Lower bounds from spin-reflection positivity for dodecahexaene in the Pariser–Parr–Pople model

The molecule is C₁₂H₁₄, with the SMILES C=CC=CC=CC=CC=CC=C. Its 12 carbons, numbered in that order, have one π orbital each, and the 11 bonds are 1–2–…–12. The Hamiltonian is H = −t Σ hᵢⱼ + U Σ nᵢ↑nᵢ↓ + Σ Vᵢⱼ(nᵢ − 1)(nⱼ − 1), where hᵢⱼ = Σσ (c†ᵢσ cⱼσ + h.c.) hops along a bond. Here t = 2.4 eV and U = 11.26 eV. The geometry is idealized as flat, with bonds of 1.4 Å and 120° angles; 1–2–3–4, 2–3–4–5, 3–4–5–6, 4–5–6–7, 5–6–7–8, 6–7–8–9, 7–8–9–10, 8–9–10–11 and 9–10–11–12 are trans. The last sum has each pair of atoms once. At r Å apart, Vᵢⱼ is Ohno's form U/√(1 + (Ur/14.4)²) rounded to 0.01 eV, which at the shortest distances gives 7.59 eV at 1.40 Å, 5.25 eV at 2.425 Å and 3.67 eV at 3.704 Å.

E(M) is the lowest energy of this finite lattice model with 12 π electrons and Sᶻ = M, that is, with total spin at least M. We certify these energies and the spin gap.

Bounds are rounded outwards (lower ones down, upper ones up), unless marked ≈. Differences and percentages come from the printed numbers, and errors marked < are rounded up.

Atoms 1, 3, 5, 7, 9 and 11 form one sublattice, against six in the other, and we start from half the difference, M = 0. Exchange particles and holes for the down spins, with a sign on one sublattice. A state becomes a 924×924 matrix W, indexed by the occupations a of six up electrons and b of six down holes. H acts as L(W) = TW + WT + D∘W, where T is the spinless hopping, ∘ multiplies entries, and D(a, b) = ½Σᵢⱼ Vᵢⱼ(aᵢ − bᵢ)(aⱼ − bⱼ) with Vᵢᵢ = 11.26 eV. Moving one electron from atom 1 to 2 costs D = 11.26 − 7.59 = 3.67 eV. The matrix V has no eigenvalue below 2.40 eV, so the cross term −a·Vb is minus a Gram matrix.

Replacing a Hermitian W by |W| can't raise that term and changes no other, so some lowest state has W₀ ⪰ 0 (Lieb). If W ≻ 0 and L(W) ⪰ eW, then E(0) tr(W₀W) = tr(W₀L(W)) ≥ e tr(W₀W). This matrix form of Barta's bound needs only 924×924 factorizations for 853,776 amplitudes. The Hückel levels are ±4.6605, ±4.2502, ±3.5929, ±2.7267, ±1.7021 and ±0.5786 eV. W = 1 has L(W) = 2T, so the lowest six give e ≈ 2×(−17.5110) = −35.0220 eV. The best determinant found gives −22.68033 eV and a converged Lanczos vector −24.47011 eV. Errors below are measured from the latter, as shares of the correlation energy between the two, 1.78978 eV.

The matrix exp(−βT) is a projected spin-density-wave state, and multiplying its entries by exp(−gD), a Jastrow factor, keeps it positive (β and g are in 1/eV). With tr W² = 1 and δ = 10⁻⁷ added to the diagonal, the largest e and the Rayleigh quotient bracket E(0) (a dash is below −100):

β | g = 0 | g = 0.02 | g = 0.05 | g = 0.07 | g = 0.1
0.3 | [−29.4, −22.0] | [−26.7, −21.6] | [−26.7, −20.9] | [−27.0, −20.4] | [−27.5, −19.4]
0.5 | [–, −23.2] | [−68, −23.54] | [−28.5, −23.62] | [−25.6, −23.49] | [−25.9, −23.0]
0.7 | [–, −23.0] | [–, −23.57] | [−43, −24.03] | [−27.7, −24.13] | [−25.43, −24.00]
1.5 | [–, −22.1] | [–, −22.9] | [−78, −23.73] | [−60, −24.05] | [−46, −24.25]
3 | [–, −21.8] | [–, −22.6] | [–, −23.48] | [−77, −23.84] | [−57, −24.10]
10 | [–, −21.7] | [–, −22.5] | [–, −23.4] | [−79, −23.79] | [−58, −24.06]

The best lower bound here, at β = 0.7 and g = 0.1, errs by 54%, and the best upper bound, at β = 1.5 and g = 0.1, by 12%. The latter state's own lower bound is worse than that of W = 1. Lanczos vectors grown from W = 1 needn't be positive, so δ is tuned for their lower bounds.

steps | least eigenvalue of W | δ | E(0) ≥ | error | E(0) ≤ | error
4 | −0.04 | 0.1 | −29.79 | 297% | −19.233 | 293%
8 | −0.01 | 0.1 | −26.19 | 96% | −23.908 | 31%
12 | −0.006 | 0.1 | −27.85 | 189% | −24.397 | 4.1%
16 | −9×10⁻⁴ | 0.01 | −26.73 | 126% | −24.4607 | 0.53%
24 | −10⁻⁴ | 0.001 | −25.19 | 40% | −24.47005 | 0.0034%
32 | −3×10⁻⁶ | 3×10⁻⁵ | −24.570 | 5.6% | −24.47011 | <0.0006%

After 94 Lanczos steps, W's eigenvalues begin 0.863, 0.303, 0.212, 0.166 and 0.138, and 50 of the 924 are below 10⁻⁷. With δ = 10⁻⁹ it proves −24.47012 ≤ E(0) ≤ −24.47011 eV, in 13 s. Other sectors go the same way.

M | size of W | free electrons | E(M) ≥ | E(M) ≤ | E(M) − E(M − 1)
0 | 924 | −35.0220 | −24.4702 | −24.4701 | –
1 | 792 | −33.8648 | −23.6066 | −23.6065 | [0.8635, 0.8637]
2 | 495 | −30.4606 | −21.0006 | −21.0005 | [2.6059, 2.6061]
3 | 220 | −25.0072 | −16.9244 | −16.9243 | [4.0761, 4.0763]
4 | 66 | −17.8214 | −11.7936 | −11.7935 | [5.1307, 5.1309]
5 | 12 | −9.3210 | −6.0418 | −6.0417 | [5.7517, 5.7519]
6 | 1 | 0.0000 | 0.0000 | 0.0000 | [6.0417, 6.0418]

So the ground state is a singlet, and the lowest state of higher spin is 0.8635 to 0.8637 eV above it, against 1.1572 eV for free electrons.